Three proposed lower bounds for three attracting masses, 1, 5 and 7

In the 3D continuum (ħ = 1), three particles with masses 1, 5 and 7 have
H = p₁²/2 + p₂²/10 + p₃²/14 − 1/r₁₂ − 1/r₁₃ − 3/r₂₃.
E is the bottom of the spectrum at zero total momentum.
Test these claims.
(a) With reduced masses 5/6, 7/8 and 35/12, no pair can lie below its own ground state, so E ≥ −5/12 − 7/16 − 105/8.
(b) E is concave in the inverse masses and couplings, so they may be replaced by their means, 47/105 and 5/3. Hall and Post's bound then gives E ≥ −(9/8)·(5/3)²/(47/105).
(c) Pair 23 has at least −105/8, and particle 1, with reduced mass 12/13, is bound best when the pair is one point, so E ≥ −105/8 − (12/13)·2²/2.

Final and intermediate bounds are rounded outwards (lower ones down, upper ones up) unless marked otherwise, with their coefficients rounded in the safe direction. Gaps come from the printed bounds.

1. A trial state. Any state's mean energy bounds E from above. Put r₁₂ = x + y, r₁₃ = x + z, r₂₃ = y + z, with volume r₁₂r₁₃r₂₃ dx dy dz. For the weight exp(−αx − βy − γz), let Π = αβγ. In units of 1/Π³, the overlap (the integral of 1) is 2(α + β + γ)(αβ + αγ + βγ) − 4Π, and the integral of 1/r₁₂ is 2α²β² + (α + β + γ)Π. By parts, ψ = e^(−F) has ⟨p²⟩ = ⟨∇²F⟩/2. Take ψ = exp(−r₁₂/2 − r₁₃/2 − 9r₂₃/2).
ψ² has (α, β, γ) = (2, 10, 10), Π = 200 and overlap 2·22·140 − 4·200 = 5360. 1/r₁₂ gives 2·20² + 4400 = 5200, 1/r₁₃ gives 2·20² + 4400 = 5200 and 1/r₂₃ gives 2·100² + 4400 = 24400.
Then p₁² gives (1/2)·5200 + (1/2)·5200 = 5200, p₂² gives (1/2)·5200 + (9/2)·24400 = 112400 and p₃² gives (1/2)·5200 + (9/2)·24400 = 112400. The kinetic energy is (1/2)·5200 + 0.1·112400 + (1/14)·112400 = 153080/7 and the net attraction is 5200 + 5200 + 3·24400 = 83600.
Multiplying the exponents by λ gives ⟨H⟩ ≤ 4.0800λ² − 15.597λ. At λ ≈ 1.911, E ≤ −15.597²/(4·4.0800) ≤ −14.90.

2. A bound that holds. Each of these momenta is conjugate to its pair's separation, and is squared using p₁ + p₂ + p₃ = 0:
k₁₂ = p₁, k₁₂² = p₁²
k₁₃ = 0.98p₁ − p₃/50, k₁₃² = 0.98p₁² − 0.0196p₂² + p₃²/50
k₂₃ = 0.615p₂ − 0.385p₃, k₂₃² = −0.236775p₁² + 0.615p₂² + 0.385p₃²
The kinetic energy is at least 0.272k₁₂² + 0.273k₁₃² + 0.171k₂₃², term by term:
p₁²: 0.272 + 0.98·0.273 − 0.236775·0.171 ≤ 1/2
p₂²: −0.0196·0.273 + 0.615·0.171 ≤ 0.1
p₃²: 0.02·0.273 + 0.385·0.171 ≤ 1/14
As ak² − g/r ≥ −g²/(4a), E ≥ −(1/0.272 + 1/0.273 + 9/0.171)/4 ≥ −15.00.

3. The claims.
(a) comes to −13.98 (rounded down), and is false: the trial state lies at least 0.92 below it. At zero total momentum the pairs' kinetic energies add up to the total only with the weights (mᵢ + mⱼ)/13, which are 6/13, 8/13 and 12/13.
(b) comes to −6.99 (rounded down), and is false: the trial state lies at least 7.91 below it. Concavity runs the other way: the symmetric system is the mean of the six relabellings of this one, so its energy is at least E.
(c) comes to −14.98 (rounded down), and is sound. In Jacobi coordinates the kinetic energy has no cross term, and at fixed r₂₃ the outer part can be shared as 1 : 1 between two atoms.

Result: −14.98 ≤ E ≤ −14.90. Relative to the trial state's total binding, 14.90, the gaps are 0.67% (shared kinetic energy) and 0.54% (claim (c)).